A correlation in the repulsive lattice gas on a three-dimensional net with coordination 2 and 6

The infinite net has sites A, B and C in each cell (x,y,z). The bonds are A–A(0,0,1), A–B, A–B(−1,0,0), A–B(0,1,0), A–C(0,0,−1), B–B(0,0,1), B–C and their translates, where a bare letter means cell 0. Each site holds n = 0 or 1 particles. The Boltzmann weight has a factor (2/3)^(nᵢnⱼ) for each bond. Bound ⟨nᵢnⱼ⟩ on sites A and B, averaged over the lattice's symmetries, in any periodic Gibbs state.

Bounds are rounded outwards (lower ones down, upper ones up), and the gaps between them come from the printed numbers.

Averaging over lattice symmetries keeps a state Gibbs. In a Gibbs state any finite set of free sites has Boltzmann probabilities given its boundary (the Dobrushin–Lanford–Ruelle equations), but the boundary's distribution is unknown. So any quantity's average lies between its least and greatest conditional mean, and terms that average to zero by symmetry may be added to it first. The tables give these conditional means, with one boundary state for each distinct row of means, and in each ⟨X⟩ is the wanted average.

Let site 0 = A be free, with the boundary 1 = A(0,0,1), 2 = A(0,0,−1), 3 = B, 4 = B(−1,0,0), 5 = B(0,1,0), 6 = C(0,0,−1). Take X = n₀n₃, Y = n₀, V = n₃ and W = (n₁ + n₂ + n₃ + n₄ + n₅)/5. By symmetry ⟨Y⟩ = ⟨V⟩ and ⟨Y⟩ = ⟨W⟩.
boundary | odds 0:1 | X | Y | V | W | X + (1/11)(Y − V) − (1/32)(Y − W) | X + (15/38)(Y − V) − (5/43)(Y − W)
000000 | 1:1 | 0 | 1/2 | 0 | 0 | 0.030 | 0.139
000001 | 3:2 | 0 | 2/5 | 0 | 0 | 21/880 | 0.111
000010 | 3:2 | 0 | 2/5 | 0 | 1/5 | 0.030 | 0.135
000011 | 9:4 | 0 | 4/13 | 0 | 1/5 | 0.025 | 0.109
000110 | 9:4 | 0 | 4/13 | 0 | 2/5 | 0.031 | 0.132
000111 | 27:8 | 0 | 8/35 | 0 | 2/5 | 0.026 | 0.110
001000 | 3:2 | 2/5 | 2/5 | 1 | 1/5 | 0.339 | 1143/8170
001001 | 9:4 | 4/13 | 4/13 | 1 | 1/5 | 0.241 | 0.022
001010 | 9:4 | 4/13 | 4/13 | 1 | 2/5 | 0.248 | 0.045
001011 | 27:8 | 8/35 | 8/35 | 1 | 2/5 | 0.164 | −0.056
001110 | 27:8 | 8/35 | 8/35 | 1 | 3/5 | 0.170 | −0.033
001111 | 81:16 | 16/97 | 16/97 | 1 | 3/5 | 0.103 | −0.114
010110 | 27:8 | 0 | 8/35 | 0 | 3/5 | 0.032 | 0.133
010111 | 81:16 | 0 | 16/97 | 0 | 3/5 | 0.029 | 0.116
011110 | 81:16 | 16/97 | 16/97 | 1 | 4/5 | 0.109 | −0.091
011111 | 243:32 | 32/275 | 32/275 | 1 | 4/5 | 0.057 | −0.153
110110 | 81:16 | 0 | 16/97 | 0 | 4/5 | 0.035 | 0.139
110111 | 243:32 | 0 | 32/275 | 0 | 4/5 | 0.032 | 0.125
111110 | 243:32 | 32/275 | 32/275 | 1 | 1 | 0.064 | −0.130
111111 | 729:64 | 64/793 | 64/793 | 1 | 1 | 0.026 | −0.175
X + (1/11)(Y − V) − (1/32)(Y − W) is least at 000001, so ⟨X⟩ ≥ 21/880. X + (15/38)(Y − V) − (5/43)(Y − W) is greatest at 001000, so ⟨X⟩ ≤ 1143/8170.

Let sites 0 = C(0,0,−1) and 1 = A be free, with the boundary 2 = B(0,0,−1), 3 = A(0,0,1), 4 = A(0,0,−1), 5 = B, 6 = B(−1,0,0), 7 = B(0,1,0). Take X = n₁n₅, Y = n₁, V = n₅ and W = (n₂ + n₃ + n₄ + n₅ + n₆ + n₇)/6. By symmetry ⟨Y⟩ = ⟨V⟩ and ⟨Y⟩ = ⟨W⟩.
boundary | odds 00:01:10:11 | X | Y | V | W | X + (1/9)(Y − V) − (1/23)(Y − W) | X + (4/11)(Y − V) − (2/17)(Y − W)
000000 | 3:3:3:2 | 0 | 5/11 | 0 | 0 | 0.031 | 0.112
000001 | 9:6:9:4 | 0 | 5/14 | 0 | 1/6 | 0.031 | 0.107
000011 | 27:12:27:8 | 0 | 10/37 | 0 | 1/3 | 0.033 | 0.106
000100 | 9:6:9:4 | 5/14 | 5/14 | 1 | 1/6 | 0.277 | 0.101
000101 | 27:12:27:8 | 10/37 | 10/37 | 1 | 1/3 | 0.192 | 0.012
000111 | 81:24:81:16 | 20/101 | 20/101 | 1 | 1/2 | 0.122 | −0.058
001011 | 81:24:81:16 | 0 | 20/101 | 0 | 1/2 | 0.035 | 0.108
001111 | 243:48:243:32 | 40/283 | 40/283 | 1 | 2/3 | 0.069 | −0.109
011011 | 243:48:243:32 | 0 | 40/283 | 0 | 2/3 | 0.039 | 0.113
011111 | 729:96:729:64 | 80/809 | 80/809 | 1 | 5/6 | 149/4854 | −0.142
100000 | 9:9:6:4 | 0 | 13/28 | 0 | 1/6 | 0.039 | 0.1338
100001 | 27:18:18:8 | 0 | 26/71 | 0 | 1/3 | 0.039 | 0.129
100011 | 81:36:54:16 | 0 | 52/187 | 0 | 1/2 | 0.041 | 0.127
100100 | 27:18:18:8 | 26/71 | 26/71 | 1 | 1/3 | 0.294 | 0.132
100101 | 81:36:54:16 | 52/187 | 52/187 | 1 | 1/2 | 0.208 | 0.042
100111 | 243:72:162:32 | 104/509 | 104/509 | 1 | 2/3 | 0.136 | −0.031
101011 | 243:72:162:32 | 0 | 104/509 | 0 | 2/3 | 0.043 | 0.129
101111 | 729:144:486:64 | 0.1462 | 0.1462 | 1 | 5/6 | 0.081 | −0.083
111011 | 729:144:486:64 | 0 | 0.146 | 0 | 5/6 | 0.046 | 0.1340
111111 | 2187:288:1458:128 | 0.1024 | 0.1024 | 1 | 1 | 0.042 | −0.118
X + (1/9)(Y − V) − (1/23)(Y − W) is least at 011111, so ⟨X⟩ ≥ 149/4854. X + (4/11)(Y − V) − (2/17)(Y − W) is greatest at 111011, so ⟨X⟩ ≤ 0.1340.

Using every such identity gives a linear program for the boundary states' probabilities. Each row below adds one set of free sites, which replaces any that it contains. Gaps are relative to |⟨nᵢnⱼ⟩|, which is 0.0825 at the last row's midpoint.
region added | unknowns | ⟨nᵢnⱼ⟩ ≥ | ⟨nᵢnⱼ⟩ ≤ | gap | time
each single site | 51 | 0.031 | 0.123 | 112% | 0.01 s
C(0,0,−1), A | 48 | 0.051 | 0.108 | 69% | <0.01 s
A, B | 384 | 0.073 | 0.096 | 28% | 0.04 s
A, A(0,0,1) | 1,024 | 0.075 | 0.090 | 18% | 0.7 s
B(0,0,−1), C(0,0,−1), A | 1,064 | 0.075 | 0.089 | 17% | 0.7 s
C(0,0,−1), A, B | 1,048 | 0.076 | 0.089 | 16% | 1 s
C(0,0,−1), A, B, C | 816 | 0.076 | 0.089 | 16% | 0.4 s
C(0,0,−1), A, B, C, A(0,0,1) | 576 | 0.076 | 0.089 | 16% | 0.3 s
C(0,0,−1), A, C, A(0,0,1), B(0,0,1), C(0,0,1) | 1,728 | 0.077 | 0.088 | 13% | 10 s
C(0,0,−1), A, B, C, A(0,0,1), B(0,0,1), C(0,0,1) | 1,120 | 0.077 | 0.088 | 13% | 2 s

In row 3, the range is [0.009, 0.182] from one region and its own symmetries alone, [0.068, 0.118] with identities between single sites and [0.073, 0.096] with those between pairs. The largest shifts, in total variation, that each neighbour alone can cause in a site's distribution sum to as much as 6×1/10 = 0.600, so Dobrushin's criterion proves the Gibbs state unique. With the weight (2/3)^(nᵢnⱼ) changed to w^(nᵢnⱼ), row 3 gives [0.012, 0.038] at w = 1/3, [0.033, 0.063] at w = 1/2, [0.124, 0.136] at w = 4/5 and [0.163, 0.169] at w = 7/8.